Seven quantum particles joined as a network of 9 bonds: bounds from springs

Seven distinguishable particles of mass 1 move in the two-dimensional continuum at zero total momentum. They are bonded along 12, 15, 16, 23, 24, 25, 27, 34, 45, and H = Σpᵢ²/2mᵢ + Σ_bonds v(r), with ħ = 1. Bound the ground-state energy E for v = −1/√r and v = r⁴.

Bounds are rounded outwards (lower ones down, upper ones up), and the constants in their formulas in the safe direction. Percentages come from the printed numbers.

If the kinetic energy is at least Σap², with each p conjugate to its bond, then E is at least the sum of the lowest levels e(a) of ap² + v. The naive split divides each particle's 1/2m equally among its bonds. Any springs kr²/2 on the bonds give a split that wastes nothing: if their ground state has ⟨r²⟩ = D on a bond, then a = kD²/2 and p = Σₗ⟨rₗ·r⟩pₗ/⟨r²⟩ (optimized Hall–Post). In the tables D, a and e are rounded down in turn, and sums count each bond of a row. For k = 1 the normal modes' z = ω² solve z⁶ − 18z⁵ + 124z⁴ − 412z³ + 683z² − 526z + 147 = 0, and are 0.667, 1.06, 2.15, 3.49, 4.58, 6.06, so Σω = ΣD ≈ 9.78.
bonds | naive a | D | a
12 | 1/6 + 1/10 = 4/15 | 1.01589 | 0.51601
15 | 1/6 + 1/6 = 1/3 | 1.06327 | 0.56527
16 | 1/6 + 1/2 = 2/3 | 1.32406 | 0.87656
23 | 1/10 + 1/4 = 7/20 | 1.05659 | 0.55819
24 | 1/10 + 1/6 = 4/15 | 0.94479 | 0.44631
25 | 1/10 + 1/6 = 4/15 | 0.94523 | 0.44672
27 | 1/10 + 1/2 = 3/5 | 1.28796 | 0.82942
34 | 1/4 + 1/6 = 5/12 | 1.09978 | 0.60475
45 | 1/6 + 1/6 = 1/3 | 1.04327 | 0.54420

For v = −1/√r, scaling gives e(a) ≥ −0.645655/a^(1/3). The best springs obey k ∝ 1/D^(5/4), solved by iteration (0.06 s) and rounded.
bond | naive e | e at k = 1 | tuned k | D | a | e
12 | −1.0032 | −0.8050 | 0.86 | 1.1155 | 0.5350 | −0.7954
15 | −0.9312 | −0.7809 | 0.81 | 1.1698 | 0.5542 | −0.7861
16 | −0.7391 | −0.6747 | 0.41 | 2.0156 | 0.8328 | −0.6863
23 | −0.9162 | −0.7842 | 0.81 | 1.1722 | 0.5564 | −0.7851
24 | −1.0032 | −0.8449 | 0.99 | 0.9952 | 0.4902 | −0.8189
25 | −1.0032 | −0.8447 | 1 | 0.9887 | 0.4887 | −0.8197
27 | −0.7656 | −0.6872 | 0.45 | 1.8675 | 0.7847 | −0.7001
34 | −0.8645 | −0.7635 | 0.76 | 1.2276 | 0.5726 | −0.7776
45 | −0.9312 | −0.7909 | 0.87 | 1.1050 | 0.5311 | −0.7973
Summing over bonds gives E ≥ −8.1574 (naive), −6.9760 (k = 1) and −6.9665 (tuned k). Parabolas α + 0.164 kr²/2 that touch v lie above it, so envelope theory gives Σα + Σω ≤ −8.4955 + 8.3918 × √0.164, and E ≤ −5.0970. A Gaussian with variances sD has ⟨H⟩ ≤ 2.0980/s − 8.7790/s^(1/4), so E ≤ −6.6839 at s = 0.942. Write it as exp(−ρ²/4s). Any function of this hyperradius ρ sees at most −0.69934∇² − 15.901/√ρ in 12 dimensions, the operator that reproduces those terms, so E ≤ −6.7380.
Thus −6.9665 ≤ E ≤ −6.7380. Relative to the best upper bound, the three splits fall short by 21%, 3.5% and 3.4%, and the envelope misses by 24%. Tuning the springs closes 4% of the gap left at k = 1.

For v = r⁴, scaling gives e(a) ≥ 2.34482 a^(2/3). The best springs obey k ∝ D, solved by iteration (0.05 s) and rounded.
bond | naive e | e at k = 1 | tuned k | D | a | e
12 | 0.971 | 1.50851 | 0.83 | 1.10773 | 0.50923 | 1.49526
15 | 1.127 | 1.60304 | 0.86 | 1.15353 | 0.57217 | 1.61606
16 | 1.789 | 2.14765 | 1 | 1.33137 | 0.88627 | 2.16348
23 | 1.164 | 1.58963 | 0.86 | 1.14106 | 0.55986 | 1.59280
24 | 0.971 | 1.36941 | 0.78 | 1.04203 | 0.42347 | 1.32228
25 | 0.971 | 1.37024 | 0.78 | 1.04588 | 0.42660 | 1.32879
27 | 1.668 | 2.06994 | 0.98 | 1.31034 | 0.84132 | 2.08969
34 | 1.308 | 1.67684 | 0.89 | 1.18007 | 0.61969 | 1.70435
45 | 1.127 | 1.56296 | 0.86 | 1.13877 | 0.55762 | 1.58855
Summing over bonds gives E ≥ 11.096 (naive), 14.89822 (k = 1) and 14.90126 (tuned k). Parabolas α + 3.05 kr²/2 that touch v lie below it, so envelope theory gives Σα + Σω ≥ −3.999 + 9.166 × √3.05, and E ≥ 12.008. A Gaussian with variances sD has ⟨H⟩ ≤ 2.2917/s + 97.748 s², so E ≤ 15.133 at s = 0.227. Functions of its hyperradius see at most −0.76390∇² + 0.58184 ρ⁴ in 12 dimensions, so E ≤ 15.062.
Thus 14.90126 ≤ E ≤ 15.062. Relative to the best upper bound, the three splits fall short by 26%, 1.1% and 1.1%, and the envelope misses by 20%. Tuning the springs closes 2% of the gap left at k = 1.